Entropy of a three-state model with anisotropic exclusions on the square lattice

Each site of the infinite square lattice is in one of the states a, b, c. Neighbours along x may not form the pairs ac or bb, and neighbours along y may not form the pairs ab, bb or cc, in either order. All allowed configurations have weight 1. Bound κ = lim Z^(1/N), where Z sums these weights on a rectangle of N sites with free boundaries. The entropy per site is ln κ.

Bounds are rounded outwards (lower ones down, upper ones up), and the gaps between them come from the printed numbers.

Let λₙ and μₙ be the growth factors of Z per row on an open strip and on a cylinder, with rows of n sites along y. Building Z column by column instead uses a matrix S that is symmetric, because the weights are mirror symmetric. Rayleigh's principle for S, with half of a strip as trial vector, gives κ^(n−m) ≥ λₙ/λₘ for odd m < n, and tr Sⁿ gives κⁿ ≤ μₙ for even n (Calkin–Wilf).

Each growth factor is the top eigenvalue of a transfer matrix T. Rows equivalent under spatial symmetry form one class. Entry (i, j) sums the weights of all rows of class j that can follow one of class i. Rows that are forbidden, or that nothing can follow, are left out.

Strip of 1, on a, b, c: T = [1 1 0; 1 0 1; 0 1 1], so λ₁ = 2.
Strip of 2, on aa, ac, bc: T = [1 0 0; 0 1 1; 0 1 1], so λ₂ = 2. Closing it changes nothing, so μ₂ = λ₂.
Strip of 3, on aaa, aac, aca, acb, bcb, cac, cbc: T = [1 0 0 0 0 0 0; 0 1 0 0 0 0 0; 0 0 1 2 1 0 0; 0 0 1 1 0 0 0; 0 0 1 0 0 0 1; 0 0 0 0 0 1 1; 0 0 0 0 1 1 0] has the characteristic factor x⁵ − 3x⁴ − 2x³ + 8x² − 2, so λ₃ ≈ 2.6624.
Cylinder of 3, on aaa, aac: T = [1 0; 0 1], so μ₃ = 1.
Strip of 4, on aaaa, aaac, aaca, aacb, acac, acbc, bcac, bcbc, caac: T = [1 0 0 0 0 0 0 0 0; 0 1 0 0 0 0 0 0 0; 0 0 1 1 0 0 0 0 0; 0 0 1 0 0 0 0 0 0; 0 0 0 0 1 1 1 1 0; 0 0 0 0 1 0 1 0 0; 0 0 0 0 1 1 0 0 0; 0 0 0 0 1 0 0 1 0; 0 0 0 0 0 0 0 0 1] has the characteristic factor x² − 2x − 2, so λ₄ = 1 + √3 ≈ 2.7321.
Cylinder of 4, on aaaa, aaac, acac, acbc, bcbc: T = [1 0 0 0 0; 0 1 0 0 0; 0 0 1 2 1; 0 0 1 1 0; 0 0 1 0 1] has the characteristic factor x² − 2x − 2, so μ₄ = 1 + √3 ≈ 2.7321.
Cylinder of 6, on aaaaaa, aaaaac, aaacac, aaacbc, aacaac, acacac, acacbc, acbcbc, bcbcbc: T = [1 0 0 0 0 0 0 0 0; 0 1 0 0 0 0 0 0 0; 0 0 1 1 0 0 0 0 0; 0 0 1 0 0 0 0 0 0; 0 0 0 0 1 0 0 0 0; 0 0 0 0 0 1 3 3 1; 0 0 0 0 0 1 2 1 0; 0 0 0 0 0 1 1 0 0; 0 0 0 0 0 1 0 0 1] has the characteristic factor x³ − 4x² − 3x + 8, so μ₆ ≈ 4.2635.

Each eigenvalue lies between a Rayleigh quotient and the largest ratio (Tv)ᵢ/vᵢ of a positive vector (Collatz–Wielandt), and what follows uses those enclosures unrounded, or the exact values. The table takes the best m, and gives the least gap so far in ln κ over the entropy, Δ ≈ 0.241 per site.
n | m | κ ≥ | κ ≤ | gap/Δ | time
2 | 1 | 1.0000 | 1.4143 | 144% | <0.01 s
3 | 1 | 1.1537 | – | 85% | <0.01 s
4 | 1 | 1.1095 | 1.2857 | 45% | <0.01 s
5 | 3 | 1.2622 | – | 7.7% | <0.01 s
6 | 3 | 1.1699 | 1.2734 | 3.7% | 0.02 s
7 | 5 | 1.2712 | – | 0.72% | <0.01 s
8 | 3 | 1.20843 | 1.27218 | 0.32% | 0.07 s
9 | 7 | 1.27194 | – | 0.078% | 0.06 s
10 | 3 | 1.226121 | 1.272040 | 0.033% | 1 s
11 | 9 | 1.272012 | – | 0.0091% | 0.9 s
12 | 3 | 1.2361575 | 1.2720225 | 0.0034% | 11 s

Parity matters here: λ₃/λ₂ = 1.331 exceeds κ and μ₃^(1/3) = 1.000 is below κ. The trial vector may also weight the states a, b, c along each side of the strip: (0, 0, 1) lifts √(λ₃/λ₁) from 1.1537756 to 1.2720196, and (1, 0, 0) lifts √(λ₅/λ₃) from 1.2622437 to 1.2720196. Strips and cylinders with rows along x give 1.2698 ≤ κ ≤ 1.2724 up to n = 8.

Altogether 1.2720196 ≤ κ ≤ 1.2720225, so 0.2406058 ≤ ln κ ≤ 0.2406082. With activities exp(∓0.01) for state a, μ₁₂ gives κ ≤ 1.2674316 and κ ≤ 1.2766357. By convexity, with κ ≥ 1.2720196, its share ρ of the sites obeys 0.36133 ≤ ρ ≤ 0.36224.